# Selected configuration interaction with a rigorous bound on everything left out: the out-of-plane π electrons of malononitrile with its C3–C4–N5 angle at 80°

Malononitrile (C₃H₂N₂, SMILES N#CCC#N, with its heavy atoms numbered from the left), with its C3–C4–N5 angle set to 80°. Bond lengths in Å: N1–C2, C4–N5 1.14. We keep 4 electrons in 4 localized RHF/6-31G* orbitals, and freeze the other 30. Filled in the mean field: 1 = π(C4–N5), 2 = π(N1–C2). Empty: 3 = π*(C4–N5), 4 = π*(N1–C2). The exchange integrals (pq|pq) listed below are rounded up, to keep the repulsion positive.

H = Σ h_pq E_pq + ½ Σ (pq|rs) (E_pq E_rs − δ_qr E_ps), where E_pq = a†_p↑ a_q↑ + a†_p↓ a_q↓. It is defined by these rounded integrals, in units of 5 millihartree, with h_pq = h_qp and (pq|rs) = (qp|rs) = (rs|pq). Any others are zero.
h11 = −316, h22 = −292, h33 = −203, h44 = −207, h12 = −6, h13 = 25, h24 = 9, h34 = −8
(11|11) = 114, (11|22) = 44, (11|33) = 101, (11|44) = 45, (22|22) = 106, (22|33) = 40, (22|44) = 106, (33|33) = 111, (33|44) = 41, (44|44) = 113
(12|12) = 1, (13|13) = 26, (14|14) = 1, (23|23) = 1, (24|24) = 31, (34|34) = 1
(11|12) = −1, (11|13) = −14, (11|14) = 4, (11|23) = −3, (11|24) = −7, (11|34) = −3, (22|12) = 1, (22|13) = −5, (22|14) = −2, (22|23) = 5, (22|24) = 5, (22|34) = 1, (33|12) = −2, (33|13) = 5, (33|14) = 3, (33|23) = −4, (33|24) = −6, (33|34) = −2, (44|12) = 1, (44|13) = −5, (44|14) = −2, (44|23) = 5, (44|24) = 6, (44|34) = 1
(12|13) = −1, (12|24) = −1, (13|14) = −1, (13|23) = −1, (13|24) = 1, (13|34) = 1, (23|24) = 1, (24|34) = 3

Proved bounds are rounded outwards, and the gaps between them come from the printed numbers. Means, estimates and other approximate numbers below are rounded one at a time, so a list of them can miss its exact total in the last digit, and one that shows as zero may just be small.

Let E be the lowest energy of 4 electrons with total spin 0. Diagonalizing H among a few configurations gives an upper bound, and second-order perturbation theory estimates what the others add. The aim is to turn that estimate into a lower bound, without using any matrix element between two of the others. Write n1 = E_11, T12 = E_12 + E_21 and so on.

## A cheap bound that depends only on the occupations

Let δn = n − (2, 2, 0, 0), and let X_pq be δn_p for p = q and T_pq for p < q. Let W = ½ Σ (pq|rs) X_pq X_rs, summed over p ≤ q and r ≤ s. Then H − W is a one-electron operator, which is h plus the mean field's Hartree potential, less its Hartree energy and the self-interaction ½ Σ (pr|rq) E_pq:
H − W = −881 − 71 δn1 − 61.5 δn2 + 9.5 δn3 + 22 δn4 − 5.5 T12 − 8.5 T13 + 3 T14 + 2.5 T23 − 0.5 T24 − 11.5 T34
Completing the square on each T in W leaves a screened repulsion between the δn alone. Rounded, with its diagonal lowered until an exact Cholesky factorization shows that W − W′ is a sum of squares, it is
W′ = 35.5 δn1² + 36.5 δn2² + 37.5 δn3² + 40 δn4² + 70 δn1 δn2 + 71 δn1 δn3 + 71 δn1 δn4 + 71 δn2 δn3 + 75 δn2 δn4 + 72 δn3 δn4
Squaring a_p ± a_q and its adjoint shows that ±T_pq is at most n_p + n_q, at most 4 − n_p − n_q, and so at most 2. Bound each T in H − W by the first of these if the mean field puts fewer than two electrons in p and q, by the second if it puts more, and otherwise by 2. Then H ≥ M, where
M = −910 − 65.5 δn1 − 56 δn2 − 2 δn3 + 10.5 δn4 + W′

From here on, write the occupations in a row, and measure energies from that of the mean-field determinant 2200, which is −822. M is −88 there, so it is a poor bound by itself. But it is positive for most occupations, and only five of the 19 ways to occupy the orbitals with this spin have M ≤ 0:
2200: −88, 2110: −31, 2101: −20, 1210: −22.5, 1201: −7.5

## Completing the square on the coupling

Let P project on some chosen occupations, with all their spin couplings, and Q on the rest. Take an energy L below the M of all the rest, and let D = Q (M − L) Q and C = Q H P. Then
H − L = (D + C)† D⁻¹ (D + C) + Q (H − M) Q + [P (H − L) P − C† D⁻¹ C].
The first two terms are nonnegative, so E ≥ L whenever the small matrix in brackets is. That matrix is second-order perturbation theory, with M in its denominators in place of the true energies. In each round below, the matrix in brackets was checked to be positive in exact arithmetic, and the upper bound, which is the lowest eigenvalue of PHP rounded up, was checked too. We stop if the two bounds differ by less than 1 millihartree plus 12% of the upper bound's size. Start with P as the occupations just listed.

## Round 1

P has five states. The upper bound is −0.03, and the highest L that works is −23.39. The lowest eigenvector x of the matrix in brackets has its main weights of about 0.99 on 2200.
For the main occupations outside P, the table shows the length v of the part of Hx that has them, the mean energy H̄ of that part, and how much it lowers the energy of x in perturbation theory and in the bound. The table has up to ten of them, those for which its last column is largest.

| occupations | v | H̄ | M | v²/(H̄ − L) | v²/(M − L) |
| --- | --- | --- | --- | --- | --- |
| 2020 | 0.88 | 361.0 | 32 | 0.00 | 0.01 |
| 2011 | 1.40 | 201.0 | 36 | 0.01 | 0.03 |
| 2002 | 30.96 | 181.0 | 51 | 4.69 | 12.89 |
| 1120 | 1.31 | 219.0 | 37.5 | 0.01 | 0.03 |
| 1111 | 2.09 | 235.8 | 45.5 | 0.02 | 0.06 |
| 1102 | 0.26 | 228.0 | 64.5 | 0.00 | 0.00 |
| 1012 | 2.28 | 299.0 | 116.5 | 0.02 | 0.04 |
| 0220 | 28.02 | 207.0 | 47 | 3.41 | 11.15 |
| 0211 | 1.31 | 236.0 | 59 | 0.01 | 0.02 |
| 0202 | 0.98 | 405.0 | 82 | 0.00 | 0.01 |

Summed over everything outside P, with unrounded values, the energy of x is lowered by about 8.16 in perturbation theory and by 24.25 in the bound.
In the table, the difference is largest for 2002 and 0220, so move those into P.

## Round 2

P has seven states. The upper bound is −8.26, and the highest L that works is −9.26. The lowest eigenvector x of the matrix in brackets has its main weights of about 0.95 on 2200, 0.03 on 2002 and 0.02 on 0220.

Summed over everything outside P, with unrounded values, the energy of x is lowered by about 0.34 in perturbation theory and by 1.09 in the bound.
The two bounds are now close, so stop here.

## Result

So −831.26 ≤ E ≤ −830.26 is proved for this Hamiltonian. The window is 1.00 wide (about 5.0 millihartree), against the 8.26 by which the upper bound lies below the mean-field determinant. Diagonalizing in floating point gives E ≈ −830.56, which isn't part of the proof.

# The same method for the out-of-plane π electrons of malononitrile with its C3–C4–N5 angle at 100°

Malononitrile (C₃H₂N₂, SMILES N#CCC#N, with its heavy atoms numbered from the left), with its C3–C4–N5 angle set to 100°. Bond lengths in Å: N1–C2, C4–N5 1.14. We keep 4 electrons in 4 localized RHF/6-31G* orbitals, and freeze the other 30. Filled in the mean field: 1 = π(C4–N5), 2 = π(N1–C2). Empty: 3 = π*(C4–N5), 4 = π*(N1–C2). The exchange integrals (pq|pq) listed below are rounded up, to keep the repulsion positive.

H = Σ h_pq E_pq + ½ Σ (pq|rs) (E_pq E_rs − δ_qr E_ps), where E_pq = a†_p↑ a_q↑ + a†_p↓ a_q↓. It is defined by these rounded integrals, in units of 5 millihartree, with h_pq = h_qp and (pq|rs) = (qp|rs) = (rs|pq). Any others are zero.
h11 = −299, h22 = −283, h33 = −198, h44 = −199, h12 = −2, h13 = 17, h24 = 4, h34 = −6
(11|11) = 111, (11|22) = 39, (11|33) = 103, (11|44) = 41, (22|22) = 107, (22|33) = 38, (22|44) = 107, (33|33) = 111, (33|44) = 39, (44|44) = 113
(12|12) = 1, (13|13) = 28, (14|14) = 1, (23|23) = 1, (24|24) = 31, (34|34) = 1
(11|12) = −1, (11|13) = −13, (11|14) = 2, (11|23) = −2, (11|24) = −5, (11|34) = −1, (22|13) = −2, (22|14) = −1, (22|23) = 3, (22|24) = 6, (22|34) = 1, (33|12) = −1, (33|13) = 3, (33|14) = 1, (33|23) = −2, (33|24) = −5, (33|34) = −1, (44|13) = −2, (44|14) = −1, (44|23) = 3, (44|24) = 4, (44|34) = 1
(12|13) = −1, (13|23) = −1, (13|34) = 1, (23|24) = 1, (24|34) = 1

Let E be the lowest energy of 4 electrons with total spin 0.

## A cheap bound that depends only on the occupations

Let δn = n − (2, 2, 0, 0), and let X_pq be δn_p for p = q and T_pq for p < q. Let W = ½ Σ (pq|rs) X_pq X_rs, summed over p ≤ q and r ≤ s. Then H − W is a one-electron operator, which is h plus the mean field's Hartree potential, less its Hartree energy and the self-interaction ½ Σ (pr|rq) E_pq:
H − W = −853 − 69.5 δn1 − 61 δn2 + 13.5 δn3 + 24 δn4 − 3 T12 − 8 T13 + T14 + 1.5 T23 + T24 − 6.5 T34
Completing the square on each T in W leaves a screened repulsion between the δn alone. Rounded, with its diagonal lowered until an exact Cholesky factorization shows that W − W′ is a sum of squares, it is
W′ = 45.5 δn1² + 47.5 δn2² + 51.5 δn3² + 50.5 δn4² + 48 δn1 δn2 + 95 δn1 δn3 + 50 δn1 δn4 + 46 δn2 δn3 + 96 δn2 δn4 + 47 δn3 δn4
Squaring a_p ± a_q and its adjoint shows that ±T_pq is at most n_p + n_q, at most 4 − n_p − n_q, and so at most 2. Bound each T in H − W by the first of these if the mean field puts fewer than two electrons in p and q, by the second if it puts more, and otherwise by 2. Then H ≥ M, where
M = −876 − 66.5 δn1 − 58 δn2 + 7 δn3 + 17.5 δn4 + W′

From here on, write the occupations in a row, and measure energies from that of the mean-field determinant 2200, which is −792. M is −84 there, so it is a poor bound by itself. But it is positive for most occupations, and only three of the 19 ways to occupy the orbitals with this spin have M ≤ 0:
2200: −84, 2101: −6.5, 1210: −8.5

## Completing the square on the coupling

In each round below, the matrix in brackets was checked to be positive in exact arithmetic, and the upper bound, which is the lowest eigenvalue of PHP rounded up, was checked too. Start with P as the occupations just listed.

## Round 1

P has three states. The upper bound is 0.00, and the highest L that works is −19.31. The lowest eigenvector x of the matrix in brackets has its main weights of about 1.00 on 2200.

| occupations | v | H̄ | M | v²/(H̄ − L) | v²/(M − L) |
| --- | --- | --- | --- | --- | --- |
| 2110 | 0.15 | 118.0 | 34 | 0.00 | 0.00 |
| 2020 | 1.00 | 376.0 | 258 | 0.00 | 0.00 |
| 2011 | 1.40 | 207.0 | 111.5 | 0.01 | 0.01 |
| 2002 | 30.97 | 182.0 | 75 | 4.76 | 10.17 |
| 1201 | 0.35 | 137.0 | 46 | 0.00 | 0.00 |
| 1120 | 1.36 | 218.0 | 119.5 | 0.01 | 0.01 |
| 1012 | 1.72 | 299.0 | 148.5 | 0.01 | 0.02 |
| 0220 | 29.21 | 198.0 | 71 | 3.93 | 9.45 |
| 0202 | 1.00 | 414.0 | 268 | 0.00 | 0.00 |
| 0121 | 0.20 | 315.0 | 146.5 | 0.00 | 0.00 |

Summed over everything outside P, with unrounded values, the energy of x is lowered by about 8.72 in perturbation theory and by 19.68 in the bound.
In the table, the difference is largest for 2002 and 0220, so move those into P.

## Round 2

P has five states. The upper bound is −8.89, and the highest L that works is −9.37. The lowest eigenvector x of the matrix in brackets has its main weights of about 0.95 on 2200, 0.03 on 2002 and 0.02 on 0220.

Summed over everything outside P, with unrounded values, the energy of x is lowered by about 0.28 in perturbation theory and by 0.48 in the bound.
The two bounds are now close, so stop here.

## Result

So −801.37 ≤ E ≤ −800.89 is proved for this Hamiltonian. The window is 0.48 wide (about 2.4 millihartree), against the 8.89 by which the upper bound lies below the mean-field determinant. Diagonalizing in floating point gives E ≈ −801.17, which isn't part of the proof.

# The same method for the out-of-plane π electrons of malononitrile with its C3–C4–N5 angle at 180°

Malononitrile (C₃H₂N₂, SMILES N#CCC#N, with its heavy atoms numbered from the left), with its C3–C4–N5 angle set to 180°. Bond lengths in Å: N1–C2, C4–N5 1.14. We keep 4 electrons in 4 localized RHF/6-31G* orbitals, and freeze the other 30. Filled in the mean field: 1 = π(C4–N5), 2 = π(N1–C2). Empty: 3 = π*(C4–N5), 4 = π*(N1–C2). The exchange integrals (pq|pq) listed below are rounded up, to keep the repulsion positive.

H = Σ h_pq E_pq + ½ Σ (pq|rs) (E_pq E_rs − δ_qr E_ps), where E_pq = a†_p↑ a_q↑ + a†_p↓ a_q↓. It is defined by these rounded integrals, in units of 5 millihartree, with h_pq = h_qp and (pq|rs) = (qp|rs) = (rs|pq). Any others are zero.
h11 = −271, h22 = −271, h33 = −185, h44 = −185, h13 = −1, h24 = 1, h34 = −4
(11|11) = 107, (11|22) = 31, (11|33) = 107, (11|44) = 32, (22|22) = 107, (22|33) = 32, (22|44) = 107, (33|33) = 112, (33|44) = 34, (44|44) = 112
(13|13) = 31, (24|24) = 31
(11|13) = −7, (11|24) = −4, (22|13) = 4, (22|24) = 7, (33|13) = −4, (33|24) = −5, (44|13) = 5, (44|24) = 4
(13|24) = −1

Let E be the lowest energy of 4 electrons with total spin 0.

## A cheap bound that depends only on the occupations

Let δn = n − (2, 2, 0, 0), and let X_pq be δn_p for p = q and T_pq for p < q. Let W = ½ Σ (pq|rs) X_pq X_rs, summed over p ≤ q and r ≤ s. Then H − W is a one-electron operator, which is h plus the mean field's Hartree potential, less its Hartree energy and the self-interaction ½ Σ (pr|rq) E_pq:
H − W = −808 − 64 δn1 − 64 δn2 + 21.5 δn3 + 21.5 δn4 − 1.5 T13 + 1.5 T24 − 4 T34
Completing the square on each T in W leaves a screened repulsion between the δn alone. Rounded, with its diagonal lowered until an exact Cholesky factorization shows that W − W′ is a sum of squares, it is
W′ = 51.5 δn1² + 51.5 δn2² + 54.5 δn3² + 54.5 δn4² + 33 δn1 δn2 + 105 δn1 δn3 + 34 δn1 δn4 + 34 δn2 δn3 + 105 δn2 δn4 + 35 δn3 δn4
Squaring a_p ± a_q and its adjoint shows that ±T_pq is at most n_p + n_q, at most 4 − n_p − n_q, and so at most 2. Bound each T in H − W by the first of these if the mean field puts fewer than two electrons in p and q, by the second if it puts more, and otherwise by 2. Then H ≥ M, where
M = −814 − 64 δn1 − 64 δn2 + 17.5 δn3 + 17.5 δn4 + W′

From here on, write the occupations in a row, and measure energies from that of the mean-field determinant 2200, which is −746. M is −68 there, so it is a poor bound by itself. But it is positive for most occupations, and only one of the 19 ways to occupy the orbitals with this spin has M ≤ 0:
2200: −68

## Completing the square on the coupling

In each round below, the matrix in brackets was checked to be positive in exact arithmetic, and the upper bound, which is the lowest eigenvalue of PHP rounded up, was checked too. Start with P as the occupations just listed.

## Round 1

P has one state. The upper bound is 0.00, and the highest L that works is −16.66. The lowest eigenvector x of the matrix in brackets has its main weights of about 1.00 on 2200.

| occupations | v | H̄ | M | v²/(H̄ − L) | v²/(M − L) |
| --- | --- | --- | --- | --- | --- |
| 2002 | 31.00 | 181.0 | 99 | 4.86 | 8.31 |
| 1111 | 2.00 | 239.0 | 97 | 0.02 | 0.04 |
| 0220 | 31.00 | 181.0 | 99 | 4.86 | 8.31 |

Summed over everything outside P, with unrounded values, the energy of x is lowered by about 9.74 in perturbation theory and by 16.65 in the bound.
In the table, the difference is largest for 2002 and 0220, so move those into P.

## Round 2

P has three states. The upper bound is −10.05, and the highest L that works is −10.49. The lowest eigenvector x of the matrix in brackets has its main weights of about 0.95 on 2200, 0.03 on 2002 and 0.03 on 0220.

Summed over everything outside P, with unrounded values, the energy of x is lowered by about 0.30 in perturbation theory and by 0.44 in the bound.
The two bounds are now close, so stop here.

## Result

So −756.49 ≤ E ≤ −756.05 is proved for this Hamiltonian. The window is 0.44 wide (about 2.2 millihartree), against the 10.05 by which the upper bound lies below the mean-field determinant. Diagonalizing in floating point gives E ≈ −756.34, which isn't part of the proof.

# The same method for two C–C π bonds and one lone pair of the molecule NC#CF

The molecule C₂H₂FN (SMILES NC#CF, with its heavy atoms numbered from the left). Its heavy atoms lie in the xy plane. Bond lengths in Å: C2–C3 1.20. We keep 6 electrons in 5 localized RHF/6-31G orbitals, and freeze the other 24. Filled in the mean field: 1 = p(F), 2 = πz(C2–C3), 3 = π(C2–C3). Empty: 4 = π*(C2–C3), 5 = πz*(C2–C3). The exchange integrals (pq|pq) listed below are rounded up, to keep the repulsion positive.

H = Σ h_pq E_pq + ½ Σ (pq|rs) (E_pq E_rs − δ_qr E_ps), where E_pq = a†_p↑ a_q↑ + a†_p↓ a_q↓. It is defined by these rounded integrals, in millihartree, with h_pq = h_qp and (pq|rs) = (qp|rs) = (rs|pq). Any others are zero.
h11 = −2686, h22 = −2348, h33 = −2388, h44 = −1939, h55 = −2037, h13 = −96, h14 = −23, h25 = 163, h34 = 144
(11|11) = 894, (11|22) = 267, (11|33) = 286, (11|44) = 290, (11|55) = 314, (22|22) = 491, (22|33) = 449, (22|44) = 448, (22|55) = 491, (33|33) = 500, (33|44) = 482, (33|55) = 458, (44|44) = 504, (44|55) = 466, (55|55) = 517
(12|12) = 1, (13|13) = 4, (14|14) = 22, (15|15) = 3, (23|23) = 22, (24|24) = 15, (25|25) = 140, (34|34) = 137, (35|35) = 18, (45|45) = 20
(11|13) = 12, (11|14) = 99, (11|25) = −70, (11|34) = −68, (22|13) = −5, (22|14) = −23, (22|25) = 10, (22|34) = 9, (33|13) = −2, (33|14) = −25, (33|25) = −18, (33|34) = −23, (44|13) = −6, (44|14) = −26, (44|25) = 18, (44|34) = 19, (55|13) = −1, (55|14) = −18, (55|25) = −11, (55|34) = −10
(12|23) = −1, (12|24) = −2, (12|35) = −2, (12|45) = −1, (13|14) = 1, (13|25) = −16, (13|34) = −19, (14|25) = −11, (14|34) = −11, (15|23) = −2, (15|45) = −2, (23|24) = 1, (23|35) = −3, (23|45) = 18, (24|35) = 14, (24|45) = 2, (25|34) = 108, (35|45) = −2

Let E be the lowest energy of 6 electrons with total spin 0.

## A cheap bound that depends only on the occupations

Let δn = n − (2, 2, 2, 0, 0), and let X_pq be δn_p for p = q and T_pq for p < q. Let W = ½ Σ (pq|rs) X_pq X_rs, summed over p ≤ q and r ≤ s. Then H − W is a one-electron operator, which is h plus the mean field's Hartree potential, less its Hartree energy and the self-interaction ½ Σ (pr|rq) E_pq:
H − W = −9340 − 254 δn1 − 268.5 δn2 − 258.5 δn3 + 152 δn4 + 140 δn5 − 85 T13 + 54 T14 + 8 T25 − 18 T34
Completing the square on each T in W leaves a screened repulsion between the δn alone. Rounded, with its diagonal lowered until an exact Cholesky factorization shows that W − W′ is a sum of squares, it is
W′ = 213.5 δn1² + 226 δn2² + 217.5 δn3² + 230 δn4² + 245.5 δn5² + 386 δn1 δn2 + 414 δn1 δn3 + 422 δn1 δn4 + 402 δn1 δn5 + 403 δn2 δn3 + 408 δn2 δn4 + 462 δn2 δn5 + 436 δn3 δn4 + 419 δn3 δn5 + 437 δn4 δn5
Squaring a_p ± a_q and its adjoint shows that ±T_pq is at most n_p + n_q, at most 4 − n_p − n_q, and so at most 2. Bound each T in H − W by the first of these if the mean field puts fewer than two electrons in p and q, by the second if it puts more, and otherwise by 2. Then H ≥ M, where
M = −9500 − 169 δn1 − 268.5 δn2 − 173.5 δn3 + 152 δn4 + 140 δn5 + W′

From here on, write the occupations in a row, and measure energies from that of the mean-field determinant 22200, which is −9005. M is −495 there, so it is a poor bound by itself. But it is positive for most occupations, and only seven of the 45 ways to occupy the orbitals with this spin have M ≤ 0:
22200: −495, 22110: −158, 22101: −137.5, 21210: −26.5, 21201: −77, 12210: −152.5, 12201: −129

## Completing the square on the coupling

In each round below, the matrix in brackets was checked to be positive in exact arithmetic, and the upper bound, which is the lowest eigenvalue of PHP rounded up, was checked too. Start with P as the occupations just listed.

## Round 1

P has seven states. The upper bound is 0.0, and the highest L that works is −183.0. The lowest eigenvector x of the matrix in brackets has its main weights of about 0.99 on 22200.

| occupations | v | H̄ | M | v²/(H̄ − L) | v²/(M − L) |
| --- | --- | --- | --- | --- | --- |
| 22020 | 140.5 | 892 | 202 | 18.4 | 51.3 |
| 22002 | 17.6 | 765 | 308 | 0.3 | 0.6 |
| 21111 | 206.9 | 1128 | 273 | 32.7 | 93.9 |
| 21021 | 8.3 | 1466 | 646 | 0.0 | 0.1 |
| 20220 | 14.7 | 783 | 538 | 0.2 | 0.3 |
| 20202 | 140.8 | 876 | 360 | 18.7 | 36.5 |
| 12120 | 14.9 | 1198 | 200.5 | 0.2 | 0.6 |
| 11211 | 21.8 | 1306 | 278.5 | 0.3 | 1.0 |
| 02220 | 23.2 | 2318 | 233 | 0.2 | 1.3 |
| 02202 | 3.0 | 2199 | 351 | 0.0 | 0.0 |

Summed over everything outside P, with unrounded values, the energy of x is lowered by about 71.0 in perturbation theory and by 185.6 in the bound.
In the table, the difference is largest for 22020, 21111 and 20202, so move those into P.

## Round 2

P has eleven states. The upper bound is −61.0, and the highest L that works is −74.3. The lowest eigenvector x of the matrix in brackets has its main weights of about 0.94 on 22200, 0.02 on 22020 and 0.02 on 21111.

| occupations | v | H̄ | M | v²/(H̄ − L) | v²/(M − L) |
| --- | --- | --- | --- | --- | --- |
| 22002 | 16.6 | 765 | 308 | 0.3 | 0.7 |
| 21021 | 17.1 | 1466 | 646 | 0.2 | 0.4 |
| 20220 | 13.6 | 783 | 538 | 0.2 | 0.3 |
| 20022 | 64.7 | 1786 | 1109 | 2.3 | 3.5 |
| 12120 | 35.3 | 1198 | 200.5 | 1.0 | 4.5 |
| 11211 | 35.2 | 1302 | 278.5 | 0.9 | 3.5 |
| 11121 | 14.4 | 1737 | 644.5 | 0.1 | 0.3 |
| 10212 | 11.1 | 1587 | 728.5 | 0.1 | 0.2 |
| 02220 | 29.4 | 2318 | 233 | 0.4 | 2.8 |
| 02202 | 2.9 | 2199 | 351 | 0.0 | 0.0 |

Summed over everything outside P, with unrounded values, the energy of x is lowered by about 5.4 in perturbation theory and by 16.3 in the bound.
In the table, the difference is largest for 20022, 12120, 11211 and 02220, so move those into P.

## Round 3

P has 16 states. The upper bound is −64.4, and the highest L that works is −66.1. The lowest eigenvector x of the matrix in brackets has its main weights of about 0.95 on 22200, 0.02 on 22020 and 0.02 on 21111.

Summed over everything outside P, with unrounded values, the energy of x is lowered by about 0.8 in perturbation theory and by 1.6 in the bound.
The two bounds are now close, so stop here.

## Result

So −9071.1 ≤ E ≤ −9069.4 is proved for this Hamiltonian. The window is 1.7 millihartree wide, against the 64.4 by which the upper bound lies below the mean-field determinant. Diagonalizing in floating point gives E ≈ −9070.3, which isn't part of the proof.

# The same method for one C=S bond and one C–H σ bond of sulfine with its C–S–O angle at 85°

Sulfine (CH₂OS, SMILES C=S=O), with its C–S–O angle set to 85°. Bond lengths in Å: C–S 1.63; C–H4 1.07. We keep 6 electrons in 6 delocalized RHF/6-31G orbitals, named by their main parts, and freeze the other 26. Filled in the mean field: 1 = σ(C–S) + σ(C–H4), 2 = σ(C–S) − σ(C–H4), 3 = π(C–S). Empty: 4 = π*(C–S), 5 = σ*(C–S), 6 = σ*(C–H4). The exchange integrals (pq|pq) listed below are rounded up, to keep the repulsion positive.

H = Σ h_pq E_pq + ½ Σ (pq|rs) (E_pq E_rs − δ_qr E_ps), where E_pq = a†_p↑ a_q↑ + a†_p↓ a_q↓. It is defined by these rounded integrals, in millihartree, with h_pq = h_qp and (pq|rs) = (qp|rs) = (rs|pq). Any others are zero.
h11 = −3269, h22 = −2830, h33 = −2376, h44 = −2214, h55 = −2140, h66 = −1956, h12 = −46, h15 = −261, h16 = −147, h25 = −34, h26 = 238, h34 = −259, h56 = −1
(11|11) = 612, (11|22) = 495, (11|33) = 425, (11|44) = 433, (11|55) = 523, (11|66) = 470, (22|22) = 571, (22|33) = 353, (22|44) = 392, (22|55) = 418, (22|66) = 578, (33|33) = 406, (33|44) = 394, (33|55) = 412, (33|66) = 326, (44|44) = 424, (44|55) = 420, (44|66) = 381, (55|55) = 509, (55|66) = 390, (66|66) = 642
(12|12) = 106, (13|13) = 47, (14|14) = 29, (15|15) = 103, (16|16) = 42, (23|23) = 15, (24|24) = 17, (25|25) = 46, (26|26) = 135, (34|34) = 118, (35|35) = 22, (36|36) = 9, (45|45) = 28, (46|46) = 17, (56|56) = 22
(11|12) = 36, (11|15) = 81, (11|16) = 47, (11|25) = −2, (11|26) = −64, (11|34) = 58, (11|56) = 10, (22|12) = −71, (22|15) = 71, (22|16) = 11, (22|25) = 42, (22|26) = −15, (22|34) = 91, (22|56) = 2, (33|12) = 44, (33|15) = 8, (33|16) = 25, (33|25) = −17, (33|26) = −52, (33|34) = −10, (33|56) = −6, (44|12) = 18, (44|15) = 45, (44|16) = 34, (44|25) = 8, (44|26) = −76, (44|34) = 43, (44|56) = −9, (55|12) = 62, (55|15) = 46, (55|16) = 37, (55|25) = −6, (55|26) = −80, (55|34) = 20, (55|56) = −9, (66|12) = −105, (66|15) = 94, (66|16) = 4, (66|25) = 56, (66|26) = 14, (66|34) = 113, (66|56) = 11
(12|15) = −25, (12|16) = −2, (12|25) = −20, (12|26) = −37, (12|34) = −40, (12|56) = −19, (13|14) = 21, (13|23) = 9, (13|24) = −13, (13|35) = −2, (13|36) = 9, (13|45) = 31, (13|46) = 13, (14|23) = −7, (14|24) = −8, (14|35) = 18, (14|36) = 9, (14|45) = 14, (14|46) = 14, (15|16) = 23, (15|25) = 44, (15|26) = −38, (15|34) = 79, (15|56) = 5, (16|25) = −7, (16|26) = −52, (16|34) = 16, (16|56) = 8, (23|24) = 7, (23|35) = −7, (23|36) = −6, (23|45) = 9, (23|46) = −8, (24|35) = 5, (24|36) = −9, (24|45) = −5, (24|46) = −13, (25|26) = −14, (25|34) = 49, (25|56) = −13, (26|34) = −36, (26|56) = 24, (34|56) = −2, (35|36) = 2, (35|46) = 4, (36|45) = 4, (36|46) = 11, (45|46) = 6

Let E be the lowest energy of 6 electrons with total spin 0.

## A cheap bound that depends only on the occupations

Let δn = n − (2, 2, 2, 0, 0, 0), and let X_pq be δn_p for p = q and T_pq for p < q. Let W = ½ Σ (pq|rs) X_pq X_rs, summed over p ≤ q and r ≤ s. Then H − W is a one-electron operator, which is h plus the mean field's Hartree potential, less its Hartree energy and the self-interaction ½ Σ (pr|rq) E_pq:
H − W = −11126 − 674.5 δn1 − 437 δn2 − 316.5 δn3 − 92.5 δn4 + 201 δn5 + 358.5 δn6 − 7 T12 − 4.5 T15 − 2 T16 + 0.5 T25 − 6.5 T26 − 17 T34 + 1.5 T56
Completing the square on each T in W leaves a screened repulsion between the δn alone. Rounded, with its diagonal lowered until an exact Cholesky factorization shows that W − W′ is a sum of squares, it is
W′ = 230 δn1² + 236.5 δn2² + 180 δn3² + 181.5 δn4² + 201 δn5² + 233 δn6² + 463 δn1 δn2 + 368 δn1 δn3 + 358 δn1 δn4 + 412 δn1 δn5 + 439 δn1 δn6 + 370 δn2 δn3 + 363 δn2 δn4 + 419 δn2 δn5 + 453 δn2 δn6 + 356 δn3 δn4 + 350 δn3 δn5 + 362 δn3 δn6 + 352 δn4 δn5 + 362 δn4 δn6 + 409 δn5 δn6
Squaring a_p ± a_q and its adjoint shows that ±T_pq is at most n_p + n_q, at most 4 − n_p − n_q, and so at most 2. Bound each T in H − W by the first of these if the mean field puts fewer than two electrons in p and q, by the second if it puts more, and otherwise by 2. Then H ≥ M, where
M = −11187 − 667.5 δn1 − 430 δn2 − 316.5 δn3 − 92.5 δn4 + 199.5 δn5 + 357 δn6 + W′

From here on, write the occupations in a row, and measure energies from that of the mean-field determinant 222000, which is −10605. M is −582 there, so it is a poor bound by itself. But it is positive for most occupations, and only five of the 141 ways to occupy the orbitals with this spin have M ≤ 0:
222000: −582, 221100: −352.5, 221010: −35, 220200: −112, 212100: −189.5

## Completing the square on the coupling

In each round below, the matrix in brackets was checked to be positive in exact arithmetic, and the upper bound, which is the lowest eigenvalue of PHP rounded up, was checked too. Start with P as the occupations just listed.

## Round 1

P has five states. The upper bound is −24.2, and the highest L that works is −111.9. The lowest eigenvector x of the matrix in brackets has its main weights of about 0.98 on 222000.

| occupations | v | H̄ | M | v²/(H̄ − L) | v²/(M − L) |
| --- | --- | --- | --- | --- | --- |
| 211110 | 85.2 | 1095 | 304.5 | 6.0 | 17.4 |
| 211101 | 59.9 | 1337 | 458 | 2.5 | 6.3 |
| 202020 | 45.5 | 1658 | 751 | 1.2 | 2.4 |
| 202002 | 133.7 | 1751 | 1058 | 9.6 | 15.3 |
| 121110 | 132.7 | 1399 | 545.5 | 11.7 | 26.8 |
| 112020 | 61.6 | 1821 | 986 | 2.0 | 3.5 |
| 112011 | 69.4 | 2011 | 1121.5 | 2.3 | 3.9 |
| 112002 | 72.8 | 2190 | 1307 | 2.3 | 3.7 |
| 022020 | 102.0 | 1965 | 1228 | 5.0 | 7.8 |
| 022002 | 41.6 | 2610 | 1563 | 0.6 | 1.0 |

Summed over everything outside P, with unrounded values, the energy of x is lowered by about 45.8 in perturbation theory and by 93.4 in the bound.
In the table, the difference is largest for 211110, 211101, 202002 and 121110, so move those into P.

## Round 2

P has twelve states. The upper bound is −50.6, and the highest L that works is −77.3. The lowest eigenvector x of the matrix in brackets has its main weights of about 0.95 on 222000 and 0.03 on 220200.

| occupations | v | H̄ | M | v²/(H̄ − L) | v²/(M − L) |
| --- | --- | --- | --- | --- | --- |
| 220020 | 21.7 | 1053 | 574 | 0.4 | 0.7 |
| 202020 | 38.1 | 1658 | 751 | 0.8 | 1.8 |
| 200202 | 35.0 | 2365 | 1556 | 0.5 | 0.8 |
| 121101 | 29.1 | 1488 | 706 | 0.5 | 1.1 |
| 112020 | 51.9 | 1821 | 986 | 1.4 | 2.5 |
| 112011 | 56.7 | 2005 | 1121.5 | 1.5 | 2.7 |
| 112002 | 81.0 | 2190 | 1307 | 2.9 | 4.7 |
| 022020 | 93.8 | 1965 | 1228 | 4.3 | 6.7 |
| 022011 | 31.4 | 2124 | 1370.5 | 0.4 | 0.7 |
| 022002 | 33.0 | 2610 | 1563 | 0.4 | 0.7 |

Summed over everything outside P, with unrounded values, the energy of x is lowered by about 15.8 in perturbation theory and by 26.8 in the bound.
In the table, the difference is largest for 202020, 121101, 112020, 112011, 112002 and 022020, so move those into P.

## Round 3

P has 20 states. The upper bound is −62.2, and the highest L that works is −70.9. The lowest eigenvector x of the matrix in brackets has its main weights of about 0.94 on 222000 and 0.03 on 220200.

| occupations | v | H̄ | M | v²/(H̄ − L) | v²/(M − L) |
| --- | --- | --- | --- | --- | --- |
| 220020 | 18.8 | 1053 | 574 | 0.3 | 0.5 |
| 212010 | 9.8 | 753 | 66 | 0.1 | 0.7 |
| 202200 | 12.7 | 949 | 313 | 0.2 | 0.4 |
| 200202 | 35.3 | 2365 | 1556 | 0.5 | 0.8 |
| 110220 | 26.9 | 2293 | 1498 | 0.3 | 0.5 |
| 101112 | 31.3 | 3130 | 2227.5 | 0.3 | 0.4 |
| 022200 | 21.4 | 1422 | 782 | 0.3 | 0.5 |
| 022011 | 31.4 | 2124 | 1370.5 | 0.4 | 0.7 |
| 022002 | 44.4 | 2610 | 1563 | 0.7 | 1.2 |
| 020220 | 35.2 | 2479 | 1746 | 0.5 | 0.7 |

Summed over everything outside P, with unrounded values, the energy of x is lowered by about 5.2 in perturbation theory and by 9.1 in the bound.
In the table, the difference is largest for 220020, 212010, 202200, 200202, 110220, 101112, 022200, 022011, 022002 and 020220, so move those into P.

## Round 4

P has 31 states. The upper bound is −65.6, and the highest L that works is −68.2. The lowest eigenvector x of the matrix in brackets has its main weights of about 0.94 on 222000 and 0.03 on 220200.

Summed over everything outside P, with unrounded values, the energy of x is lowered by about 1.5 in perturbation theory and by 2.5 in the bound.
The two bounds are now close, so stop here.

## Result

So −10673.2 ≤ E ≤ −10670.6 is proved for this Hamiltonian. The window is 2.6 millihartree wide, against the 65.6 by which the upper bound lies below the mean-field determinant. Diagonalizing in floating point gives E ≈ −10672.1, which isn't part of the proof.